Free energy of a mixed-spin Heisenberg cluster of seven sites

Quantum spins a, d of size 3/2 and b, c, e, f, g of size 1 have H = ΣJ S·S′ = a·b + a·d + a·e + a·f + b·c + b·f + c·d + c·f + d·e + d·g. With ħ and Boltzmann's constant 1, bound F = −T ln Z at T = 3.

Bounds are rounded outwards (lower ones down, upper ones up), and the gaps between them come from the printed numbers.

There are 4² × 3⁵ = 3888 states. With X = S(S + 1) = 15/4 and 2, the means mₙ of Hⁿ over them are m₁ = 0, m₂ = ΣJ²XX′/3 = (6×2×(15/4) + (15/4)² + 3×2²)/3 = 379/16 and, with three triangles, abf, ade and bcf, m₃ = (2/3)ΣΠ(JX) − ΣJ³XX′/6 = (2/3)(15 + 225/8 + 8) − (1137/16)/6 = 2135/96. Exact integer traces give the next ones as 407301/256, 10122545/2304, 6106179031/36864.

Adding angular momenta, (a·b + a·f + b·f) ≥ −7/2, (a·d + a·e + d·e) ≥ −19/4, c·(b + d + f) ≥ −9/2 and d·g ≥ −5/2, so H ≥ −61/4. Parallel spins give the ceiling 57/4.

Z/3888 is the mean over the spectrum of φ(x) = exp(−(1/3)x), whose derivatives alternate in sign. A Gauss, Radau or Lobatto rule replaces the spectrum by a few weighted nodes with the same first K moments. It fixes none, one or both of those two ends as nodes, and the others are the roots of an orthogonal polynomial. By Hermite's remainder it overestimates Z if it has a node at −61/4, and otherwise underestimates it.
K = 2: Radau gives (379/4100) φ(−61/4) + 0.9076 φ(379/244) ≈ 14.911 + 0.541, so F ≥ −33.011.
   Radau gives 0.895535 φ(−379/228) + (379/3628) φ(57/4) ≈ 1.55856 + 0.00090, so F ≤ −26.129.
K = 3: Lobatto gives 0.0458534 φ(−61/4) + 0.89026 φ(−0.23720) + 0.06389 φ(57/4) ≈ 7.3967 + 0.9635 + 0.0006, so F ≥ −31.168.
   Gauss, from the roots of 18192x² − 17080x − 430923, gives 0.548004 φ(−4.42013) + 0.4520 φ(5.359) ≈ 2.3915 + 0.0757, so F ≤ −27.506.
K = 4: Radau, from the roots of x² − 3.849x − 19.17, gives 0.016615 φ(−61/4) + 0.6631 φ(−2.858) + 0.3203 φ(6.707) ≈ 2.680 + 1.719 + 0.034, so F ≥ −29.265.
   Radau, from the roots of x² + 2.718x − 17.61, gives 0.3804 φ(−5.770) + 0.5925 φ(3.052) + 0.02711 φ(57/4) ≈ 2.603 + 0.214 + 0.0002, so F ≤ −27.904.
K = 5: Lobatto, from the roots of x² + 0.088895x − 18.232, gives 0.008498 φ(−61/4) + 0.49841 φ(−4.3146) + 0.4735 φ(4.226) + 0.01959 φ(57/4) ≈ 1.3708 + 2.0999 + 0.1158 + 0.0002, so F ≥ −28.629.
   Gauss, from the roots of x³ − 2.352x² − 64.96x + 33.46, gives 0.2234 φ(−7.248) + 0.6340 φ(0.5078) + 0.1426 φ(9.092) ≈ 2.502 + 0.535 + 0.007, so F ≤ −28.136.
K = 6: Radau, from the roots of x³ − 6.1495x² − 50.339x + 106.26, gives 0.004185 φ(−61/4) + 0.33452 φ(−5.7690) + 0.5661 φ(1.825) + 0.09517 φ(10.09) ≈ 0.675 + 2.289 + 0.308 + 0.003, so F ≥ −28.356.
   Radau, from the roots of x³ + 3.3376x² − 49.496x − 66.716, gives 0.13765 φ(−8.3219) + 0.57730 φ(−1.2798) + 0.2727 φ(6.264) + 0.01235 φ(57/4) ≈ 2.2054 + 0.8844 + 0.0338 + 0.0001, so F ≤ −28.214.

Twenty traces took 19 s. Gaps are relative to −T ln 3888 − F, which is 3.46 at the last row's midpoint, and K = 11 is skipped.
K | F ≥ | F ≤ | gap
6 | −28.356 | −28.214 | 4.1%
7 | −28.280 | −28.241 | 1.1%
8 | −28.2590 | −28.2496 | 0.27%
9 | −28.2537 | −28.2516 | 0.061%
10 | −28.25262 | −28.25220 | 0.012%
12 | −28.252330 | −28.252315 | 0.00043%
13 | −28.2523209 | −28.2523189 | 5.8×10⁻⁵%
For the lower bound at K = 6, the bond-by-bond floor −99/4 gives −28.731, and the floor −12.87 from a certified diagonalization gives −28.310.

The susceptibility has χT = tr M²e^(−H/T)/Z, with M = ΣSᶻ. The same rules bound that trace, on the spectrum weighted by M², and it is divided by the opposite bound on Z. The mean of M² over all states is ΣX/3 = 35/6, that of M²H is (2/9)ΣJXX′ = 379/24, and higher powers of H give 54625/288, 1526873/1152, 232624235/13824. With K = 12:
T | F ≥ | F ≤ | χT ≥ | χT ≤
12 | −100.148 | −100.147 | 4.687 | 4.688
6 | −51.452 | −51.451 | 3.836 | 3.837
3 | −28.253 | −28.252 | 2.747 | 2.748
3/2 | −18.269 | −18.260 | 1.75 | 1.78
3/4 | −15.08 | −14.58 | 0.53 | 2.97